Tangent bounds for a 2D quantum dot with 7 electrons (5 up, 2 down) at coupling 1/4

In the 2D continuum and in oscillator units, 7 electrons (5 up, 2 down) have H = Σ (pᵢ² + rᵢ²)/2 + Σ 1/(4rᵢⱼ), with 21 pairs. Bound the lowest energy E.

Final and intermediate bounds are rounded outwards (lower ones down, upper ones up), with their coefficients rounded in the safe direction. Gaps come from the printed bounds.

1. No repulsion. The shells hold 1, 2, 2 up and 1, 1 down, with seven quanta in all, so E ≥ 7 + 7 = 14.

2. One tangent. 1/r is convex in r², so 1/r ≥ 3/(2d) − r²/(2d³) for any d > 0, which leaves a solvable oscillator. The sum of rᵢⱼ² is the particle number times the sum of squared distances from the centre of mass, so only the relative modes soften, to a frequency Ω. Here Ω² = 1 − 1.75/d³ and the constant is 7.875/d. Filling shells, the relative modes give at least 13Ω. At and near the optimized d:
d = 2: Ω = √(1 − 1.75/2³) ≥ 0.8838 and E ≥ 1 + 13·0.8838 + 7.875/2 ≥ 16.426
d = 2.2: Ω = √(1 − 1.75/2.2³) ≥ 0.9141 and E ≥ 1 + 13·0.9141 + 7.875/2.2 ≥ 16.462
d = 2.7: Ω = √(1 − 1.75/2.7³) ≥ 0.9545 and E ≥ 1 + 13·0.9545 + 7.875/2.7 ≥ 16.325

3. A tangent for each kind of pair. Take d = 2 for the ten ↑↓ pairs, 2.3 for the ten ↑↑ pairs and 2 for the one ↓↓ pair.
The ↑ and ↓ clouds oscillate against each other at √(1 − 1.75/2³) ≥ 0.8838.
Within ↑ there are at least 10 quanta with zero-point motion, at √(1 − 1.25/2.3³ − 0.5/2³) ≥ 0.9136.
Within ↓ there are at least 2 quanta with zero-point motion, at √(1 − 0.5/2³ − 1.25/2³) ≥ 0.8838.
E ≥ 1 + 0.8838 + 10·0.9136 + 2·0.8838 + 3.75/2 + 3.75/2.3 + 0.375/2 ≥ 16.480.

4. A determinant. Fill the unit oscillator's orbitals, labelled by right and left circular quanta: (0,0) (1,0) (0,1) (2,0) (0,2) for spin up; (0,0) (1,0) for spin down. The pair distribution follows from the form factors ⟨a|e^(ik·r)|b⟩, quoted without e^(−x/2), where x = k²/2. Each mode contributes the Laguerre polynomial Lₙ(y) on the diagonal, and the squared modulus (m!/n!)y^(n−m)[Lₘ^(n−m)(y)]² between m < n quanta, with y = x/2. The squared form factors between different orbitals are x/2 for (0,0)(1,0), (0,0)(0,1); x²/8 for (0,0)(2,0), (0,0)(0,2); x²/4 for (1,0)(0,1); x − x²/2 + x³/16 for (1,0)(2,0), (0,1)(0,2); x³/16 for (1,0)(0,2), (0,1)(2,0); x⁴/64 for (2,0)(0,2).
The diagonal form factors sum to 7 − 7x/2 + x²/4, whose square is 49 − 49x + 63x²/4 − 7x³/4 + x⁴/16.
Exchange removes the sum of all squared moduli, 5 + 2x² + x⁴/16 (spin up) and 2 + x²/4 (spin down).
Halving the rest, Σ⟨e^(ik·rᵢⱼ)⟩ = (21 − 49x/2 + 27x²/4 − 7x³/8)e^(−x). By Fourier transformation, xʲe^(−x) adds to ⟨rˢ⟩ the Gaussian's value times (−s/2)(1 − s/2)…(j − 1 − s/2).
In Σ⟨1/rᵢⱼ⟩ the powers of x count as 1, 1/2, 3/4, 15/8 times √(π/2), which gives (21 − 49/4 + 81/16 − 105/64)·√(π/2) ≤ 15.256.
No particle can lose a quantum, so the centre of mass is in its ground state, and the relative motion has the oscillator energy 7 + 6 = 13, half of it kinetic.

5. The upper bound. Stretching only the relative coordinates by t gives ⟨H⟩ ≤ 1 + 13/(2t²) + 13t²/2 + 3.814/t. At t = 1.07, E ≤ 17.684.

Result: 16.480 ≤ E ≤ 17.684. Relative to the trial energy's rise above step 1, 3.684, the gaps are 33.2% (one tangent) and 32.7% (tangents by spin). The trial state's pairs have an rms distance of 1.07·√(7·13/21) ≈ 2.23 and a mean 1/r of 0.679, where step 2's tangent at d = 2.2 credits them with 0.448.

The single tangent and the same determinant at other couplings, with gaps relative to the upper bound's rise above 14:
Coupling 0.05: 14.5019 ≤ 1 + 13·√(1 − 0.35/2.1³) + 1.575/2.1 ≤ E ≤ 1 + (13/2)(1.015² + 1/1.015²) + 0.7628/1.015 ≤ 14.7573, a gap of 33.7%
Coupling 0.15: 15.4918 ≤ 1 + 13·√(1 − 1.05/2.14³) + 4.725/2.14 ≤ E ≤ 1 + (13/2)(1.04² + 1/1.04²) + 2.2884/1.04 ≤ 16.2404, a gap of 33.4%
Coupling 0.375: 17.653 ≤ 1 + 13·√(1 − 2.625/2.2³) + 11.8125/2.2 ≤ E ≤ 1 + (13/2)(1.1² + 1/1.1²) + 5.721/1.1 ≤ 19.438, a gap of 32.8%
Coupling 0.625: 19.963 ≤ 1 + 13·√(1 − 4.375/2.3³) + 19.6875/2.3 ≤ E ≤ 1 + (13/2)(1.17² + 1/1.17²) + 9.535/1.17 ≤ 22.796, a gap of 32.2%
Coupling 1.25: 25.377 ≤ 1 + 13·√(1 − 8.75/2.53³) + 39.375/2.53 ≤ E ≤ 1 + (13/2)(1.3² + 1/1.3²) + 19.07/1.3 ≤ 30.501, a gap of 31.1%

Second case. 7 electrons (5 up, 2 down) have H = Σ (pᵢ² + rᵢ²)/2 + Σ 2/rᵢⱼ, with 21 pairs.

1. No repulsion. As in the last case.

2. One tangent. Here Ω² = 1 − 14/d³ and the constant is 63/d. Filling shells, the relative modes give at least 13Ω. At and near the optimized d:
d = 2.5: Ω = √(1 − 14/2.5³) ≥ 0.3224 and E ≥ 1 + 13·0.3224 + 63/2.5 ≥ 30.39
d = 2.8: Ω = √(1 − 14/2.8³) ≥ 0.6018 and E ≥ 1 + 13·0.6018 + 63/2.8 ≥ 31.32
d = 3.4: Ω = √(1 − 14/3.4³) ≥ 0.8023 and E ≥ 1 + 13·0.8023 + 63/3.4 ≥ 29.95

3. A tangent for each kind of pair. Take d = 2.6 for the ten ↑↓ pairs, 2.9 for the ten ↑↑ pairs and 3 for the one ↓↓ pair.
The ↑ and ↓ clouds oscillate against each other at √(1 − 14/2.6³) ≥ 0.4510.
Within ↑ there are at least 10 quanta with zero-point motion, at √(1 − 10/2.9³ − 4/2.6³) ≥ 0.6019.
Within ↓ there are at least 2 quanta with zero-point motion, at √(1 − 4/3³ − 10/2.6³) ≥ 0.5318.
E ≥ 1 + 0.4510 + 10·0.6019 + 2·0.5318 + 30/2.6 + 30/2.9 + 3/3 ≥ 31.41.

4. A determinant. As in the last case.

5. The upper bound. Stretching only the relative coordinates by t gives ⟨H⟩ ≤ 1 + 13/(2t²) + 13t²/2 + 30.512/t. At t = 1.45, E ≤ 38.81.

Result: 31.41 ≤ E ≤ 38.81. Relative to the trial energy's rise above step 1, 24.81, the gaps are 30.2% (one tangent) and 29.8% (tangents by spin). The trial state's pairs have an rms distance of 1.45·√(7·13/21) ≈ 3.02 and a mean 1/r of 0.501, where step 2's tangent at d = 2.8 credits them with 0.328.

The single tangent and the same determinant at other couplings, with gaps relative to the upper bound's rise above 14:
Coupling 0.4: 17.889 ≤ 1 + 13·√(1 − 2.8/2.24³) + 12.6/2.24 ≤ E ≤ 1 + (13/2)(1.11² + 1/1.11²) + 6.1024/1.11 ≤ 19.782, a gap of 32.7%
Coupling 1.2: 24.96 ≤ 1 + 13·√(1 − 8.4/2.5³) + 37.8/2.5 ≤ E ≤ 1 + (13/2)(1.3² + 1/1.3²) + 18.3072/1.3 ≤ 29.914, a gap of 31.1%
Coupling 3: 38.628 ≤ 1 + 13·√(1 − 21/3³) + 94.5/3 ≤ E ≤ 1 + (13/2)(1.6² + 1/1.6²) + 45.768/1.6 ≤ 48.785, a gap of 29.2%
Coupling 5: 51.65 ≤ 1 + 13·√(1 − 35/3.43³) + 157.5/3.43 ≤ E ≤ 1 + (13/2)(1.86² + 1/1.86²) + 76.28/1.86 ≤ 66.38, a gap of 28.1%
Coupling 10: 79.05 ≤ 1 + 13·√(1 − 70/4.2³) + 315/4.2 ≤ E ≤ 1 + (13/2)(2.3² + 1/2.3²) + 152.56/2.3 ≤ 102.95, a gap of 26.9%